Sum-rule bounds on the frontier π polarizability of quinoline

Quinoline, C₉H₇N, has the SMILES c1ccc2ncccc2c1, whose order numbers its heavy atoms. It is held planar, with these (y, z) in Å: C1 (0.55, −2.35), C2 (−0.87, −2.32), C3 (−1.54, −1.12), C4 (−0.83, 0.11), N5 (−1.53, 1.28), C6 (−0.85, 2.41), C7 (0.56, 2.49), C8 (1.29, 1.32), C9 (0.61, 0.08), C10 (1.27, −1.18). Hydrogens lie on the outer bisectors, with C–H = 1.09 Å. Ĥ is the Coulomb Hamiltonian of 8 of its 10 valence π electrons (60 electrons in all are frozen) in 8 orbitals: π₂² π₃² π₄² π₅² of Hartree–Fock (RHF) in 6-31G, and the lowest 4 of the 5 virtual π combinations closest to the STO-3G space. Its rounded integrals define a finite-basis problem, not the continuum one. Energies are in Eh, with totals counted from E(RHF) = −399.192 Eh. The Fock levels are π₂ −0.466 (21% on C1), π₃ −0.413 (27% on C8), π₄ −0.329, π₅ −0.308, π₆ 0.149 (22% on C8), π₇ 0.197 (22% on C4), π₈ 0.274 and π₉ 0.360. Percentages are uncertified weights of orbitals on atoms and, below, of vectors in excitations i → a of the RHF determinant (only the largest are listed).

ψ is the lowest of 1764 ¹A′ states (in Cs). An excited state n, at ω above it, has strength s = |⟨n|Z|ψ⟩|², where Z sums the electrons' coordinates. Bound α_zz = 2Σs/ω, and likewise α_yy, in atomic units, from the sums m_k = Σsωᵏ, which are expectation values in ψ, and a sharp floor under ω. Bounds are rounded outwards. Widths are taken from the printed bounds; other table entries, intermediate steps and diagnostics use unrounded values.

Z takes ψ into 1763 excited ¹A′ states, as 45% π₄ → π₆ and 39% π₅ → π₇. The lowest (47% π₄ → π₆) has ω ≥ Δ = 0.247. Both ψ and Δ come from an untimed diagonalization, and are then verified. The sums are m₀ = 10.3961, m₁ = 4.05212, m₂ = 1.64968 and m₃ = 0.731862. Putting every ω at Δ gives Unsöld's α_zz ≤ 2m₀/Δ = 20.792/0.247 ≈ 84.2. The mean is a₁ = m₁/m₀ = 0.38977, so by convexity α_zz ≥ 20.792/0.38977 ≈ 53.3. With the variance b₁² = m₂/m₀ − a₁² ≈ 0.00676, the worst case is a 2×2 matrix with elements a₁, b₁ and a* that has one level at Δ. That needs a* = 0.247 + 0.00676/(0.38977 − 0.247) ≈ 0.2943, so α_zz ≤ 20.792/(0.38977 − 0.00676/0.2943) ≈ 56.7. From m₃ the true element is a₂ ≈ 0.8750, and 20.792/(0.38977 − 0.00676/0.8750) ≈ 54.42 is a lower bound again. In general the sums through m_2k fix k Lanczos steps, and α_zz = 2m₀/(a₁ − b₁²/(a₂ − b₂²/…)). As the derivatives of 1/ω alternate in sign, this is too low when cut off after a_k (Gauss), and too high when closed by the a* that puts a pole at Δ (Radau):
k | a_k | b_k | a* | α_zz ≥ | ≤ | width/middle
1 | 0.3898 | 0.08221 | 0.2943 | 53.3 | 56.7 | 6.2%
2 | 0.8750 | 0.3064 | 0.4087 | 54.42 | 54.82 | 0.73%
3 | 1.043 | 0.4890 | 0.6240 | 54.549 | 54.638 | 0.16%
4 | 1.221 | 0.5645 | 0.7807 | 54.582 | 54.608 | 0.048%
5 | 1.433 | 0.6860 | 0.9687 | 54.5927 | 54.6007 | 0.015%

The 5 steps take 18 ms. At k = 2, Gauss puts the rounded strengths 10.12 at 0.376 and 0.28 at 0.889, and Radau 0.70 at 0.247, 9.56 at 0.391 and 0.13 at 1.035. The uncertified spectrum's main lines are 1.28 at 0.364 (17% π₂ → π₆), 4.71 at 0.378 (22% π₅ → π₇) and 2.03 at 0.384 (34% π₄ → π₇). Radau's pole at Δ gives 10% of its bound, but the real level only 1.4% of α_zz. The upper side has 55% of the unrounded slack. The oscillator strengths sum to 2m₁ = 8.10, against 8 active electrons.

Y takes ψ into 1763 excited ¹A′ states, as 30% π₄ → π₇, 28% π₅ → π₆ and 24% π₃ → π₈. The lowest (47% π₄ → π₆) has ω ≥ Δ = 0.247. Here m₀ = 6.891, so α_yy ≤ 13.78/0.247 ≈ 55.8, and then:
k | a_k | b_k | a* | α_yy ≥ | ≤ | width/middle
1 | 0.4432 | 0.1004 | 0.2984 | 31.0 | 33.7 | 8.3%
2 | 0.6784 | 0.3041 | 0.4904 | 32.17 | 32.62 | 1.4%
3 | 0.9139 | 0.3633 | 0.5586 | 32.372 | 32.460 | 0.27%

By each table's last row, the difference α_zz − α_yy lies in [22.1327, 22.2287], and its sign is settled at k = 1. At a frequency ν < 0.247, 2/ω becomes 1/(ω − ν) + 1/(ω + ν). At k = 5, the ν² coefficient of α_zz lies in [390.6, 392.2], and α_zz(ν) in:
ν | k = 1 | k = 2 | k = 5
0.074 | [55.3, 59.9] | [56.59, 57.20] | [56.822, 56.841]
0.15 | [62.6, 73.7] | [64.6, 66.6] | [65.14, 65.27]
0.22 | [78.2, 149.3] | [82.4, 99.3] | [84.1, 86.6]